Gap of a valence-bond solid of spins 3/2 and 2

An infinite chain repeats the sites A, B, C, D, E, F, of spins 3/2, 3/2, 2, 2, 2, 2. H = Σhᵢ has P(3) on AB, P(5/2) + (1/2)P(7/2) on BC, P(3) + (1/2)P(4) on CD, P(3) + (1/2)P(4) on DE, P(3) + (1/2)P(4) on EF and P(5/2) + (1/2)P(7/2) on FA, where P(J) projects two neighbours on total spin J. Bound the bulk gap Δ.

All bounds are rounded outwards (lower ones down, upper ones up). The percentage width comes from the printed bounds, as does the percentage after “at least”, which is rounded down.

The ground state Ω has n = 1, 2, 2, 2, 2, 2 spin-½ singlets on AB, BC, CD, DE, EF, FA, which caps J at 2, 3/2, 2, 2, 2, 3/2, and is unique by the AKLT argument. With x = Sᵢ·Sᵢ₊₁:
AB: J = 0, 1, 2, 3 has x = −15/4, −11/4, −3/4, 9/4, so h = (4x + 15)(4x + 11)(4x + 3)/5760
BC, FA: J = 1/2, 3/2, 5/2, 7/2 has x = −9/2, −3, −1/2, 3, so h = −(2x + 9)(x + 3)(16x − 55)/1260
CD, DE, EF: J = 0, 1, 2, 3, 4 has x = −6, −5, −3, 0, 4, so h = −(x + 6)(x + 5)(x + 3)(13x − 56)/5040

Upper bounds. The single mode ΣuᵢSᵢᶻΩ is orthogonal to Ω. Sᵢᶻ raises a bond's total spin J by at most 1, so the bond costs K|uᵢ − uᵢ₊₁|², with K the product of the top J's probability, the mean squared matrix element and the first penalty. Correlations are ⟨SᵢᶻSⱼᶻ⟩ = (Sᵢ+1)(Sⱼ+1)/3 times −n/(n+2) for each bond between.
bond | J: probability | squared element | K | −n/(n+2)
AB | 0: 1/6, 1: 5/12, 2: 5/12 | 2 → 3: 7/20 | 7/48 | −1/3
BC | 1/2: 1/2, 3/2: 1/2 | 3/2 → 5/2: 7/10 | 7/20 | −1/2
CD | 0: 1/5, 1: 9/20, 2: 7/20 | 2 → 3: 4/5 | 7/25 | −1/2
DE | 0: 1/5, 1: 9/20, 2: 7/20 | 2 → 3: 4/5 | 7/25 | −1/2
EF | 0: 1/5, 1: 9/20, 2: 7/20 | 2 → 3: 4/5 | 7/25 | −1/2
FA | 1/2: 1/2, 3/2: 1/2 | 3/2 → 5/2: 7/10 | 7/20 | −1/2
For uᵢ = (−1)ⁱ a cell has energy 2023/300 and squared norm 2239/57, so Δ ≤ 0.172. Multiplying uᵢ by 2, 2, 2, 3, 3, 2 on A, B, C, D, E, F changes these to 2821/75 and 63656/285, so Δ ≤ 0.169. Optimizing a plane wave that alters Ω's matrix-product tensors on 1, 2, 3 sites (31, 135, 547 parameters, 1 s) gives Δ ≤ 0.168, 0.135, 0.130 at a phase per cell of 0. On 2 sites, waves with Sᶻ = 0, 1, 2 give 0.135, 0.135, 0.341.

On three sites the penalized spins of the two bonds overlap by 6j symbols. The lowest sectors of h₁ + h₂ with several states in which both bonds can be penalized:
sites | total spin | bond spins | overlaps | least nonzero level
ABC | 2 | 3 × 5/2,7/2 | [[3√21/35,√7/35]] | 350E³ − 875E² + 645E − 147 = 0, E = 0.4866
ABC | 3 | 3 × 5/2,7/2 | [[9√7/35,√70/35]] | 350E³ − 875E² + 528E − 84 = 0, E = 0.2581
ABC | 4 | 3 × 5/2,7/2 | [[√35/7,√14/7]] | 14E² − 35E + 16 = 0, E = (35 − √329)/28
BCD | 3/2 | 5/2,7/2 × 3 | [[3√21/35], [√7/35]] | 350E³ − 875E² + 645E − 147 = 0, E = 0.4866
BCD | 5/2 | 5/2,7/2 × 3,4 | [[13√14/70,3√30/70], [3√42/70,√10/70]] | 49000E⁴ − 147000E³ + 132325E² − 44930E + 4704 = 0, E = 0.1900
BCD | 7/2 | 5/2,7/2 × 3,4 | [[2√105/35,4/7], [√70/14,√6/14]] | 1960E³ − 5880E² + 5013E − 1233 = 0, E = 0.4387
CDE | 2 | 3,4 × 3,4 | [[1/2,3√7/70], [3√7/70,1/70]] | (700E² − 695E + 168)(700E² − 1405E + 528) = 0, E = 0.4162
CDE | 3 | 3,4 × 3,4 | [[7/10,√21/14], [√21/14,1/14]] | (140E² − 107E + 12)(140E² − 313E + 120) = 0, E = 0.1365
CDE | 4 | 3,4 × 3,4 | [[1/2,√77/14], [√77/14,3/14]] | (28E − 25)(28E² − 59E + 20) = 0, E = (59 − √1241)/56
FAB has the same least levels as ABC.
EFA has the same least levels as BCD.
DEF has the same least levels as CDE.
Over all sectors, listed or not, the nonzero levels are at least 0.258 on ABC and FAB; 0.1899 on BCD and EFA; 0.1365 on CDE and DEF. As H² ≥ Σ(hᵢ + hᵢ₊₁)² − Σhᵢ², and h² is at most its largest weight times h, H² ≥ γH holds with γ, set by DE, equal to 0.1365 + 0.1365 − 1, which is not positive.

Lower bounds. Let εₘ be the least nonzero level of m consecutive terms with open ends. Terms more than 1 apart commute, so their products are ≥ 0, and ‖h‖ ≤ 1. Squaring the block and adding its translates, as Knabe did, then gives Δ ≥ (mεₘ − 1)/(m − 1), which no length below makes positive. More flexibly, a semidefinite program makes Σᵢⱼhᵢhⱼ/(m − |i − j|) − γΣhᵢ/m + Y⊗1 − 1⊗Y ≥ 0 on the block, where Y acts on the excited states of m − 1 terms, within each total spin. Over all translates Y cancels and only distant products are missing, so H² ≥ γH and Δ ≥ γ.
m | largest matrix | εₘ ≥ | its total spin and sites | unknowns in Y | γ | seconds
2 | 5 | 0.1365 | 3, CDE | 11 | fails (≈ −0.52) | 0.07
3 | 17 | 0.1295 | 2, CDEF | 158 | 0.0215 | 0.3
4 | 60 | 0.1360 | 5/2, BCDEF | 2289 | 0.115 | 5
5 | 216 | 0.1394 | 1, BCDEFA | – | not run | 1

What mattered at m = 3. Each version of that inequality is limited by a worst block state (uncertified), whose products at distance 0, 1, … add up to about the best γ, in units of its energy. With Y = 0 it has 23.5, 53.0, 23.5% of its energy on successive terms, whereas Y forces equal shares, on average over where the block starts.
version | % of its energy in the leading parts of h | products by distance | γ
Y = 0 | DE(3): 52, CD(3): 20, EF(3): 20, CD(4): 4, the rest: 4 | 0.959, −1.202, 0.091 | none
no products beyond distance 1 | CD(3): 15, EF(3): 15, AB(3): 15, BC(5/2): 15, the rest: 40 | 0.944, −1.255 | none
full | DE(3): 21, CD(3): 19, EF(3): 19, BC(5/2): 12, the rest: 29 | 0.9562, −1.0250, 0.0903 | 0.0215

So 0.115 ≤ Δ ≤ 0.130, a width of 12% of the upper bound. The bound from the best explicit u above is too high by at least 30%.